Weighted clusters for the spin-1/2 XY model on the J₁–J₂ kagome lattice, J = (1, 0.8), Δ = 0

Spins 1/2 sit on the infinite J₁–J₂ kagome lattice. Its 2D cell has three sites (A1 to A3), and A2(1,−1) is A2 shifted by (1,−1) cells. Each cell's twelve bonds form two symmetry classes:
class 1, J₁ = 1: A1–A2, A1–A2(1,−1), A1–A3, A1–A3(0,−1), A2–A3, A2–A3(−1,0) (first neighbours, making a connected net)
class 2, J₂ = 0.8: A1–A2(1,0), A1–A2(0,−1), A1–A3(−1,0), A1–A3(1,−1), A2–A3(0,−1), A2–A3(−1,1) (second neighbours, making separate nets)
H = Σ J (SˣᵢSˣⱼ + SʸᵢSʸⱼ + Δ SᶻᵢSᶻⱼ) counts each bond once, with Δ = 0 and ħ = 1. Bound the ground-state energy per site, e.

Bounds are rounded outwards (lower ones down, upper ones up), and a tiny safety margin can shift even round values. Gaps and percentages come from the printed numbers.

Let t₁, t₂ be the means of ⟨SˣSˣ + SʸSʸ⟩ over each class and z₁, z₂ those of ⟨SᶻSᶻ⟩ over each class. Then e = 2t₁ + 1.6 t₂. One bond splits by its total Sᶻ, with levels −0.5, 0.5, 0 in class 1; −0.4, 0.4, 0 in class 2. Term by term, e ≥ −2 × 0.5 − 2 × 0.4 = −1.8000.

Any state bounds e from above. These repeat a unit along the given cell vectors, perhaps with commuting or disjoint gates on top, so that interval arithmetic can evaluate them on the infinite lattice.
optimized unit | repeated by | e ≤
three unentangled spins | (1,0) (0,1) | −0.45 + 10⁻⁶
three spins with 12 commuting gates exp(−iθSᶻSᶻ), one a bond, in local axes | (1,0) (0,1) | −0.4697
one 15-site cluster | (2,−3) (1,1) | −0.4644
one 15-site cluster joined by three 4-site and one 3-site gate | (2,−3) (1,1) | −0.4700

For Anderson's cluster bound, spread one cell's total couplings, 6 for t₁, 4.8 for t₂, 0 for z₁ and 0 for z₂, over the matching terms in a cluster, to make an operator W. Averaged over its symmetry copies, ⟨W⟩ = 3e in the ground state, so e ≥ λ/3 for its lowest eigenvalue λ. The weights can be tuned, and other terms added with weights that cancel over equivalent places, since neither changes that average. These are six of 50 clusters tried with tuned weights, each the best trade-off of bound and simplicity in its size range, except V, picked as a weaker contrast:
I, a triangle with two of its 13 neighbours: A1, A3, A2(1,0), A2(0,1), A1(−1,1)
II, a triangle with four of its 13 neighbours: A1, A3, A2(1,0), A2, A1(0,1), A1(1,0), A2(1,−1)
III, A1 with its eight neighbours: A1, A2, A3, A3(0,−1), A2(1,−1), A2(1,0), A2(0,−1), A3(−1,0), A3(1,−1)
IV, a triangle with nine of its 13 neighbours: A1, A3, A2(1,0), A3(1,−1), A1(1,0), A2(1,−1), A2, A1(0,1), A3(1,0), A3(0,−1), A2(0,1), A1(−1,1)
V, a class-2 triangle with nine of its 15 neighbours: A1, A2(1,0), A3(1,−1), A3, A1(1,0), A2(1,−1), A2, A1(0,1), A3(1,0), A3(0,−1), A1(1,−1), A2(2,−1)
VI, a triangle with eleven of its 13 neighbours: A1, A3, A2(1,0), A3(1,−1), A1(1,0), A2(1,−1), A2, A1(0,1), A3(1,0), A3(0,−1), A2(0,1), A1(−1,1), A3(−1,0), A3(0,1)

The table has certified lower bounds on e, with the number of free weights in brackets. The gap is from a row's best bound to the best trial state's energy, relative to that energy's magnitude, 0.4700.
cluster | sites | bonds by class | equal weights | tuned weights | added pair terms | added four-site terms | gap | seconds
I | 5 | 2+4 | −0.8142 | −0.6001 (4) | none free | none free | 28% | <0.1
II | 7 | 8+5 | −0.6580 | −0.5389 (12) | −0.5384 (14) | −0.5263 (51) | 12% | 0.2
III | 9 | 10+8 | −0.6465 | −0.5166 (8) | −0.5164 (10) | −0.5118 (36) | 8.9% | 1
IV | 12 | 16+12 | −0.5801 | −0.5067 (28) | −0.5000 (54) | not run | 6.4% | 4
V | 12 | 18+12 | −0.5423 | −0.5146 (4) | none free | −0.5121 (15) | 9.0% | 2
VI | 14 | 20+14 | −0.5693 | −0.5009 (34) | −0.4961 (78) | not run | 5.6% | 35
On VI, tuned weights close 69% of the gap from −0.5693 and added pair terms 4.8%.

Number the sites of V from 1 to 12. Each row's terms share its weight evenly.
for | terms | equal weight | mean in a ground state of that W | tuned weight
t₁ | 1–4, 1–6, 2–4, 2–5, 3–5, 3–6 | 2 | −0.160 | 2.6
t₁ | 1–7, 1–10, 2–8, 2–9, 3–11, 3–12, 4–7, 4–8, 5–9, 5–12, 6–10, 6–11 | 4 | −0.048 | 3.4
t₂ | 1–2, 1–3, 2–3, 4–5, 4–6, 5–6 | 2.4 | −0.160 | 3.7
t₂ | 7–8, 7–10, 8–9, 9–12, 10–11, 11–12 | 2.4 | −0.305 | 1.1
z₁ | 1–4, 1–6, 2–4, 2–5, 3–5, 3–6 | 0 | −0.076 | 0.1
z₁ | 1–7, 1–10, 2–8, 2–9, 3–11, 3–12, 4–7, 4–8, 5–9, 5–12, 6–10, 6–11 | 0 | −0.013 | −0.1
z₂ | 1–2, 1–3, 2–3, 4–5, 4–6, 5–6 | 0 | −0.075 | 0.3
z₂ | 7–8, 7–10, 8–9, 9–12, 10–11, 11–12 | 0 | −0.111 | −0.3
Equal weights let t₂ be −0.305 on 7–8 but −0.160 on the equivalent 1–2. Tuning gives these two terms the weights 0.18 and 0.62, and both means become −0.148 in a mixture of the tuned W's lowest states. For total Sᶻ = 0, 1, 2, 3, 4, W's lowest levels are −1.5436, −1.5140, −1.4481, −1.3459, −1.0466, and no other sector goes below the least of them. With these rounded weights, interval Cholesky factorization proves W ≥ −1.5437, so e ≥ −0.5146.

The best lower bound is the table's entry for VI with added pair terms, whose certificate isn't printed. So −0.4961 ≤ e ≤ −0.4700, which is 0.0200 to 0.0461 below the unentangled state's −0.45. Diagonalizing 12 sites with periods (2,0) (0,2) gives an uncertified −0.4978, which the lower bound rules out for the infinite lattice.
uncertified mean | optimum of cluster VI | best trial state | difference × coefficient in e
t₁ | −0.1381 | −0.1340 | 0.0082
t₂ | −0.1374 | −0.1263 | 0.0178
z₁ | −0.0342 | −0.0236 | 0.0000
z₂ | −0.0307 | −0.0134 | 0.0000
The last column adds up to 0.0260, which differs from cluster VI's gap of 0.0261 owing to rounding.

Retuning cluster IV, without added terms, at other values of Δ gives these bounds, beside its uncertified means:
Δ | e ≥ | t₁ | t₂ | z₁ | z₂
−0.6 | −0.5401 | 0.00 | 0.00 | 0.25 | 0.25
−0.4 | −0.4595 | −0.14 | −0.14 | −0.03 | −0.03
−0.2 | −0.4813 | −0.14 | −0.14 | −0.03 | −0.03
0.2 | −0.5358 | −0.14 | −0.14 | −0.04 | −0.04
0.4 | −0.5695 | −0.14 | −0.14 | −0.05 | −0.05
0.8 | −0.6493 | −0.13 | −0.13 | −0.06 | −0.06
Used as a trial state at another Δ, the original ground state has energy e + (2z₁ + 1.6 z₂)(Δ), which can't be below that row's bound. Since e ≤ −0.4700, Δ = 0.8 gives 2z₁ + 1.6 z₂ ≥ (−0.6493 + 0.4700)/0.8 ≥ −0.225 and Δ = −0.4 gives 2z₁ + 1.6 z₂ ≤ (−0.4595 + 0.4700)/(−0.4) ≤ −0.026.